Six pairs in 10 levels of a rectangular box, with constant pairing

A grain has 10 twofold levels at ε₁, …, ε₁₀ = 0, 0.8, 2.3, 3.9, 5, 5.9, 7.4, 8.2, 8.5, 9. With b_i† creating a pair in level i and n_i = b_i†b_i = 0 or 1, H = Σ 2ε_i n_i − Σ G_ij b_i†b_j, where G_ij = 0.3 for all i and j. Bound the lowest energy E of 12 electrons that are all paired (210 states).

Bounds are rounded outwards (lower ones down, upper ones up). Gaps come from the printed numbers.

The best single filling of six levels gives E ≤ 35.8 − 1.8 = 34. Second-order perturbation theory lowers that by 0.3²/3 + 0.3²/4.6 + 0.3²/4.8 + 0.3²/5.2 + … (24 terms) ≈ 0.257, to 33.743, which the bounds below show to be over E. ⟨H⟩ is linear in the positive matrix P_ij = ⟨b_i†b_j⟩ of trace 6, and a single pair's energies are ≥ −0.48, 1.28, 4.26, 7.45, 9.68, …, so E ≥ 6·(−0.48) = −2.88. Yang's cap of 6·5/10 = 3 on P's eigenvalues gives E ≥ 3·(−0.48) + 3·1.28 ≥ 2.40.

Projected BCS gives E ≤ 33.6383 and diagonalization gives E ≤ 33.6316, a gain of 0.3684 on the single filling, and gaps are shares of that. Minimizing ⟨H⟩ under more and more conditions that every state obeys (⪰ 0 marks a Gram matrix) gives lower bounds:
(1) P ⪰ 0, ⟨n_i⟩ ≤ 1 and Σ⟨n_i⟩ = 6 (55 moments, 30 ms): E ≥ 22.7371, gap 2957%. This optimum has |P(1,2)| = 1.00, above √((1 − ⟨n₁⟩)(1 − ⟨n₂⟩)) = √((1 − 1.00)(1 − 1.00)), which (2) forbids.
(2) Holes, ⟨b_i b_j†⟩ ⪰ 0 (55 moments, 30 ms): E ≥ 33.6182, gap 3.6%.
(3) Positive density matrices for all 45 sets of two levels (100 moments, 0.2 s): E ≥ 33.6182, no gain to these digits.
(4) ⟨n_i n_j⟩ ⪰ 0 and Σ_j ⟨n_i n_j⟩ = 6⟨n_i⟩ (100 moments, 0.2 s): E ≥ 33.6245, gap 1.9%.
(5) The 20 matrices ⟨m b_i†b_j + (1 − m) b_j b_i†⟩ ⪰ 0, with m = n_k or 1 − n_k and i, j ≠ k (100 moments, 0.2 s): E ≥ 33.6245, no gain to these digits.
(6) Both halves of (5) separately, with Σ_(k≠i,j) ⟨n_k b_i†b_j⟩ = 5 P_ij for i ≠ j (460 moments, 0.4 s): E ≥ 33.6265, gap 1.4%.
At (5), dropping (2) gives 33.6072, (3) gives 33.6182 and (4) gives 33.6182.

Some of the moments at some of these optima (uncertified), beside the trial states':
optimum | (1) | (2) | (4) | (6) | projected BCS | diagonalization
⟨n₁⟩ | 1.00 | 1.00 | 1.00 | 1.00 | 1.00 | 1.00
⟨n₃⟩ | 1.00 | 0.99 | 0.99 | 0.99 | 1.00 | 0.99
⟨n₄⟩ | 1.00 | 0.99 | 0.99 | 0.99 | 0.99 | 0.99
⟨n₅⟩ | 1.00 | 0.98 | 0.98 | 0.98 | 0.98 | 0.98
⟨n₆⟩ | 0.65 | 0.95 | 0.96 | 0.96 | 0.96 | 0.96
⟨n₇⟩ | 0.14 | 0.04 | 0.04 | 0.04 | 0.03 | 0.04
⟨n₈⟩ | 0.08 | 0.02 | 0.02 | 0.02 | 0.02 | 0.02
⟨n₉⟩ | 0.07 | 0.02 | 0.02 | 0.02 | 0.02 | 0.02
⟨n₁₀⟩ | 0.06 | 0.01 | 0.01 | 0.01 | 0.01 | 0.01
P(6,1) | 0.80 | 0.01 | 0.01 | 0.01 | 0.01 | 0.01
P(6,5) | 0.80 | 0.03 | 0.03 | 0.03 | 0.03 | 0.03
P(6,7) | 0.30 | 0.15 | 0.16 | 0.15 | 0.13 | 0.14
P(6,8) | 0.23 | 0.10 | 0.10 | 0.10 | 0.09 | 0.09
P(6,10) | 0.19 | 0.07 | 0.07 | 0.07 | 0.07 | 0.07
P's top eigenvalue | 6.00 | 1.13 | 1.12 | 1.12 | 1.11 | 1.11

So E is 33.6265 to 33.6316, with the lower bound from step (6), whose own certificate isn't printed. Other sectors are bounded by separate runs of step (6) and of the trial states. With levels 6 and 7 blocked by single electrons (energy 5.9 + 7.4) and five pairs in the rest, the total is 35.6535 to 35.6539. Breaking that pair changes the energy by 2.0219 to 2.0274, against 1.5 without interaction. With levels 5 and 7 blocked by single electrons (energy 5 + 7.4) and five pairs in the rest, the total is 36.5335 to 36.5342. Breaking that pair changes the energy by 2.9019 to 2.9077, against 2.4 without interaction.